Ising model on the simple cubic lattice, with J₁, J₂, J₃, J₄ and h

The infinite simple cubic lattice consists of the integer points (x, y, z), with metric R² = x² + y² + z². Each site has a spin σ = ±1, and H = Σ J σᵢσⱼ − Σ h σᵢ, counting each pair once, with couplings labelled by symmetry class.

class | R² | example | pairs per site
1 | 1 | (0,0,0) to (1,0,0) | 3
2 | 2 | (0,0,0) to (1,1,0) | 6
3 | 3 | (0,0,0) to (1,1,1) | 4
4 | 4 | (0,0,0) to (2,0,0) | 3

Bound the ground-state energy per site, E₀, for (J₁, J₂, J₃, J₄, h) = (3, −1, 3, 2, 40), (3, 1, 1, 1, 28), (3, 2, 1, −1, 13), (−12, 5, −1, 2, 5) and (5, 2, 1, 1, 2).

With spatial averages M = ⟨σ⟩ and C = ⟨σᵢσⱼ⟩, the energy per site is E = 3J₁C₁ + 6J₂C₂ + 4J₃C₃ + 3J₄C₄ − hM. An inequality that holds in every state of a small cluster can be averaged over all the cluster's symmetry images. That makes it a linear constraint on these moments in any configuration, periodic or not. Below, a, b, c, … are the values on a cluster's sites, in order, and brackets give the classes of their pairs. Each step adds a constraint that the last optimum violates, and minimizes E again. The steps were picked from a wider search, with the final certificate known.

For (3, −1, 3, 2, 40), E = −40M + 9C₁ − 6C₂ + 12C₃ + 6C₄. Term by term, E ≥ −73 at the moments (M, C₁, C₂, C₃, C₄) = (1, −1, 1, −1, −1).
On the pair a (0,0,0), b (1,1,1) [in class 3], L₁ = ⟨(1−a)(1−b)⟩ = 1 − 2M + C₃ ≥ 0. It was −2 at the last optimum; now linear programming gives E ≥ −49 at (1, −1, 1, 1, −1).
On (0,0,0), (1,0,0) [in class 1], L₂ = ⟨(1−a)(1−b)⟩ = 1 − 2M + C₁ ≥ 0. It was −2; now E ≥ −33 at (0, −1, 1, −1, −1).
On the right triangle a (0,0,0), b (2,0,0), c (1,1,0) [ac, bc in class 2; ab in 4], ⟨(a+b−c)²⟩ = 3 − 4C₂ + 2C₄ ≥ 1, as the sum is odd, so L₃ = 1 − 2C₂ + C₄ ≥ 0. It was −2; now E ≥ −27 at (0, −1, 0, −1, −1).
On (0,0,0), (1,0,0), (2,0,0) [ab, bc in 1; ac in 4], (a+b+c)² ≥ 1 gives L₄ = 1 + 2C₁ + C₄ ≥ 0. It was −2; now E ≥ −26 at (1/2, 0, 0, 0, −1).
On (0,0,0), (2,0,0) [in class 4], L₅ = ⟨(1−a)(1−b)⟩ = 1 − 2M + C₄ ≥ 0. It was −1; now E ≥ −73/3 at (1/3, −1/3, 1/3, −1/3, −1/3).
On the tetrahedron a (−1,0,0), b (1,0,0), c (0,−1,1), d (0,1,1) [ac, ad, bc, bd in 3; ab, cd in 4], ⟨(a+b+c+d−1)²⟩ = 5 − 8M + 8C₃ + 4C₄ ≥ 1, so L₆ = 1 − 2M + 2C₃ + C₄ ≥ 0. It was −2/3; now E ≥ −23 at (1/2, 0, 1/2, 0, 0).
The certificate is E + 23 = 8L₁ + 9L₂ + 3L₃ + L₅ + 2L₆, in which no term is negative. From above, a search of periodic cells suggests σ = −1 only where x + y − z ≡ 0 mod 4 (4-site cell). Per cell 6 of 12, 6 of 24, 8 of 16 and 6 of 12 pairs are antiparallel, which matches the optimum, so E₀ = −23.
Relative to the ordering energy (a uniformly random configuration’s energy minus this one’s), 23, the gap went 217%, 113%, 43%, 17%, 13%, 5.8%, 0, and dropping one constraint reopens it to 35% (L₁), 61% (L₂), 13% (L₃), 8.7% (L₅) or 5.8% (L₆). For general couplings the multipliers are (h − 6J₁ − 6J₂ − 6J₄)/2 on L₁, 3J₁ on L₂, −3J₂ on L₃, (6J₂ + 6J₄ + h − 6J₁ − 8J₃)/4 on L₅ and (6J₁ + 6J₂ + 8J₃ + 6J₄ − h)/4 on L₆. Varying h alone, the proof holds for 36 ≤ h ≤ 48. Below 36 the structure is beaten by σ = −1 only where x + y + z ≡ 0 mod 2 (2-site cell, rock-salt order), with moments (0, −1, 1, −1, 1). Above 48 it is beaten by σ = +1 everywhere, with moments (1, 1, 1, 1, 1).

For (3, 1, 1, 1, 28), E = −28M + 9C₁ + 6C₂ + 4C₃ + 3C₄. With L₁ to L₆, E ≥ −20 at (1/2, 0, −1, 0, 0).
On (1,0,0), (0,1,0), (0,0,1) [all pairs in class 2], (a+b+c)² ≥ 1 gives L₇ = 1 + 3C₂ ≥ 0. It was −2; now E ≥ −16 at (1/2, 0, −1/3, 0, 0).
On the centred square a (0,−1,0), b (−1,0,0), c (0,0,0), d (1,0,0), e (0,1,0) [ac, bc, cd, ce in 1; ab, ad, be, de in 2; ae, bd in 4], ⟨(a+b+c+d+e−2)²⟩ = 9 − 20M + 8C₁ + 8C₂ + 4C₄ ≥ 1, so L₈ = 2 − 5M + 2C₁ + 2C₂ + C₄ ≥ 0. It was −7/6; now E ≥ −116/9 at (1/9, −7/9, −1/3, −7/9, 7/9).
On a (1,0,−1), b (0,−1,0), c (0,0,0), d (1,0,0), e (0,1,0), f (1,0,1) [ad, bc, cd, ce, df in 1; ac, bd, cf, de in 2; ab, ae, bf, ef in 3; af, be in 4], ⟨(a+b+c+d+e+f−3)²⟩ = 15 − 36M + 10C₁ + 8C₂ + 8C₃ + 4C₄ ≥ 1, so L₉ = 7 − 18M + 5C₁ + 4C₂ + 4C₃ + 2C₄ ≥ 0. It was −16/9; now E ≥ −12 at (1, 1, 0, 1, 1).
On a (0,−1,0), b (−1,0,0), c (0,0,0), d (1,0,0), e (0,1,0), f (0,0,1) [ac, bc, cd, ce, cf in 1; ab, ad, af, be, bf, de, df, ef in 2; ae, bd in 4], ⟨(a+b+c+d+e+f−3)²⟩ = 15 − 36M + 10C₁ + 16C₂ + 4C₄ ≥ 1, so L₁₀ = 7 − 18M + 5C₁ + 8C₂ + 2C₄ ≥ 0. It was −4; now E ≥ −23/2 at (1/2, 0, 1/4, 1/4, 0).
The certificate is E + 23/2 = (19/8)L₂ + (1/4)L₅ + (1/2)L₈ + L₉ + (1/8)L₁₀. Take σ = −1 only at (0,0,0), (2,1,0), (1,2,0), (1,0,1), (3,1,1), (0,2,1), (1,1,2), (0,1,3), with periods (2,2,2), (2,−2,2), (−2,2,2) (32-site cell). Per cell 48 of 96, 72 of 192, 48 of 128 and 48 of 96 pairs are antiparallel, which matches the optimum, so E₀ = −23/2.
Relative to the ordering energy, 23/2, the gap went 74%, 39%, 12%, 4.3%, 0, and dropping one constraint reopens it to 22% (L₂), 0.87% (L₅), 1.4% (L₈), 12% (L₉) or 4.3% (L₁₀). The simpler choice of σ = −1 only where x + y − z ≡ 0 mod 3 (3-site cell) has moments (1/3, −1/3, 1/3, 0, −1/3), so the certificate's nonzero term is L₁₀ = 4/3, and it lies (1/8)·(4/3) = 1/6 above the lower bound.

For (3, 2, 1, −1, 13), E = −13M + 9C₁ + 12C₂ + 4C₃ − 3C₄. With L₁ to L₁₀, E ≥ −514/27 at (−2/27, −1, −1/3, −1, 1).
On (0,0,0), (1,0,0), (0,1,0) [ab, ac in 1; bc in 2], (a+b+c)² ≥ 1 gives L₁₁ = 1 + 2C₁ + C₂ ≥ 0. It was −4/3; now E ≥ −15 at (1/5, −1/3, −1/3, −3/5, 1).
On the regular tetrahedron a (0,0,0), b (1,1,0), c (1,0,1), d (0,1,1) [all pairs in class 2], ⟨(a+b+c+d−1)²⟩ = 5 − 8M + 12C₂ ≥ 1, so L₁₂ = 1 − 2M + 3C₂ ≥ 0. It was −2/5; now E ≥ −14 at (2/9, −11/27, −5/27, −5/9, 1).
On the octahedron a (0,0,0), b (0,1,0), c (1,1,0), d (0,0,1), e (1,0,1), f (1,1,1) [ab, ad, bc, cf, de, ef in 1; ac, ae, bd, bf, ce, df in 2; af, be, cd in 3], ⟨(a+b+c+d+e+f−1)²⟩ = 7 − 12M + 12C₁ + 12C₂ + 6C₃ ≥ 1, so L₁₃ = 1 − 2M + 2C₁ + 2C₂ + C₃ ≥ 0. It was −32/27; now E ≥ −19/2 at (1/2, 0, 0, 0, 1).
On a (0,0,0), b (1,0,0), c (0,1,0), d (1,1,0), e (0,0,1), f (1,0,1), g (0,1,1) [ab, ac, ae, bd, bf, cd, cg, ef, eg in 1; ad, af, ag, bc, be, ce, df, dg, fg in 2; bg, cf, de in 3], ⟨(a+b+c+d+e+f+g−2)²⟩ = 11 − 28M + 18C₁ + 18C₂ + 6C₃ ≥ 1, so L₁₄ = 5 − 14M + 9C₁ + 9C₂ + 3C₃ ≥ 0. It was −2; now E ≥ −35/4 at (1/4, 1/6, −1/6, −1/2, 1).
The certificate is E + 35/4 = (1/16)L₁ + L₁₂ + (45/16)L₁₃ + (3/8)L₁₄ + 3(1 − C₄). Take σ = −1 only at (0,0,0), (1,0,0), (0,0,1), with periods (2,0,0), (0,2,0), (0,0,2) (8-site cell). Per cell 10 of 24, 28 of 48, 24 of 32 and 0 of 24 pairs are antiparallel, which matches the optimum, so E₀ = −35/4.
Relative to the ordering energy, 35/4, the gap went 118%, 71%, 60%, 8.6%, 0, and dropping one constraint reopens it to 0.22% (L₁), 5.7% (L₁₂), 18% (L₁₃) or 8.6% (L₁₄). As C₁ = 1/6 − (3/8)L₁ − (1/3)L₁₂ + (1/8)L₁₃ + (1/12)L₁₄, any configuration within ε of E₀ has 1/6 − 6ε ≤ C₁ ≤ 1/6 + (2/9)ε.

For (−12, 5, −1, 2, 5), E = −5M − 36C₁ + 30C₂ − 4C₃ + 6C₄. With L₁ to L₁₄, E ≥ −56 at (0, 1, −1/3, 1, −1).
On the sites of L₄, (a−b+c)² ≥ 1 gives L₁₅ = 1 − 2C₁ + C₄ ≥ 0. It was −2; now E ≥ −44 at (0, 1, −1/3, 1, 1).
On the sites of L₈, ⟨(a+b−2c+d+e−1)²⟩ = 9 − 4M − 16C₁ + 8C₂ + 4C₄ ≥ 1, so L₁₆ = 2 − M − 4C₁ + 2C₂ + C₄ ≥ 0. It was −5/3; now E ≥ −33 at (−1, 5/6, −1/3, 1, 1).
On the sites of L₁₄, ⟨(a−b−c+d−e+f+g)²⟩ = 7 − 18C₁ + 18C₂ − 6C₃ ≥ 1, so L₁₇ = 1 − 3C₁ + 3C₂ − C₃ ≥ 0. It was −7/2; now E ≥ −50/3 at (−2/3, 1/3, −1/3, −1, −1/3).
On the centred octahedron a (0,0,−1), b (0,−1,0), c (−1,0,0), d (0,0,0), e (1,0,0), f (0,1,0), g (0,0,1) [ad, bd, cd, de, df, dg in 1; ab, ac, ae, af, bc, be, bg, cf, cg, ef, eg, fg in 2; ag, bf, ce in 4], ⟨(a+b+c−2d+e+f+g−1)²⟩ = 11 − 8M − 24C₁ + 24C₂ + 6C₄ ≥ 1, so L₁₈ = 5 − 4M − 12C₁ + 12C₂ + 3C₄ ≥ 0. It was −4/3; now E ≥ −47/3 at (−1/3, 7/9, 1/9, −1, 5/9).
On the sites of L₁₈, ⟨(a+b+c−3d+e+f+g)²⟩ = 15 − 36C₁ + 24C₂ + 6C₄ ≥ 1, so L₁₉ = 7 − 18C₁ + 12C₂ + 3C₄ ≥ 0. It was −4; now E ≥ −43/3 at (1/3, 5/9, 2/9, 0, 1/9).
The certificate is E + 43/3 = L₁₅ + L₁₆ + 4L₁₇ + L₁₈ + (1/3)L₁₉. Take σ = −1 only where 3y + 2z ≡ 0, 1, 3, 10 mod 12 (12-site cell). Per cell 8 of 36, 28 of 72, 24 of 48 and 16 of 36 pairs are antiparallel, which matches the optimum, so E₀ = −43/3.
Relative to the ordering energy, 43/3, the gap went 291%, 207%, 130%, 16%, 9.3%, 0, and dropping one constraint reopens it to 3.1% (L₁₅), 1.2% (L₁₆), 40% (L₁₇), 12% (L₁₈) or 9.3% (L₁₉). For general couplings the multipliers are (2J₁ + J₂ − 6J₃ + 10J₄ − h)/2 on L₁₅, h − 2J₁ − 4J₂ − 4J₄ on L₁₆, −4J₃ on L₁₇, (J₁ + 2J₂ + 2J₄)/2 on L₁₈ and (J₂ + 6J₃ − J₁ − 2J₄ − h)/6 on L₁₉. Varying h alone, the proof holds for 4 ≤ h ≤ 7. Below 4 the structure is beaten by σ = −1 only where y − z ≡ 0, 1 mod 4 (4-site cell), with moments (0, 1/3, 0, 0, −1/3).

For (5, 2, 1, 1, 2), E = −2M + 15C₁ + 12C₂ + 4C₃ + 3C₄. With L₁ to L₁₉, E ≥ −38/3 at (−2/3, −1/3, −1/3, −1, −1/3).
On the sites of L₁₄, ⟨(a+b+c+d+e+f+g)²⟩ = 7 + 18C₁ + 18C₂ + 6C₃ ≥ 1, so L₂₀ = 1 + 3C₁ + 3C₂ + C₃ ≥ 0. It was −2; now E ≥ −90/13 at (1/13, −1/13, −10/39, 0, −11/13).
On the sites of L₁₈, ⟨(a+b+c+2d+e+f+g−1)²⟩ = 11 − 16M + 24C₁ + 24C₂ + 6C₄ ≥ 1, so L₂₁ = 5 − 8M + 12C₁ + 12C₂ + 3C₄ ≥ 0. It was −28/13; now E ≥ −272/41 at (−6/41, −1/41, −31/123, −7/41, −39/41).
On a (0,0,−1), b (1,0,−1), c (0,−1,0), d (1,−1,0), e (0,0,0), f (1,0,0), g (2,0,0), k (0,1,0), l (1,1,0), m (0,0,1), o (1,0,1) [ab, ae, bf, cd, ce, df, ef, ek, em, fg, fl, fo, kl, mo in 1; ac, af, ak, bd, be, bg, bl, cf, cm, de, dg, do, el, eo, fk, fm, gl, go, km, lo in 2; ad, al, bc, bk, co, dm, ko, lm in 3; am, bo, ck, dl, eg in 4; ag, ao, bm, cg, cl, dk, gk, gm in a further class 5, with R² = 5], ⟨(a+b+c+d+e+f−g+k+l+m+o)²⟩ = 11 + 24C₁ + 24C₂ + 16C₃ + 6C₄ ≥ 1, so L₂₂ = 5 + 12C₁ + 12C₂ + 8C₃ + 3C₄ ≥ 0. It was −104/41; now E ≥ −6 at (1/7, −3/7, 1/7, −1/7, −1/7).
The certificate is E + 6 = (3/2)L₄ + 2L₂₀ + (1/4)L₂₁ + (1/4)L₂₂. Take σ = −1 only where x + 2y − z ≡ 0, 1 mod 4 (4-site cell). Per cell 8 of 12, 12 of 24, 8 of 16 and 8 of 12 pairs are antiparallel, and the moments are (0, −1/3, 0, 0, −1/3), so E₀ = −6.
Relative to the ordering energy, 6, the gap went 111%, 15%, 11%, 0, and dropping one constraint reopens it to 25% (L₄), 17% (L₂₀), 12% (L₂₁) or 11% (L₂₂). The simpler choice of σ = −1 only where x + y + z ≡ 0 mod 2 (2-site cell, rock-salt order) has moments (0, −1, 1, −1, 1), so the certificate's nonzero term is L₂₁ = 8, and it lies (1/4)·8 = 2 above the lower bound.

The searches whose results were kept took 1 s.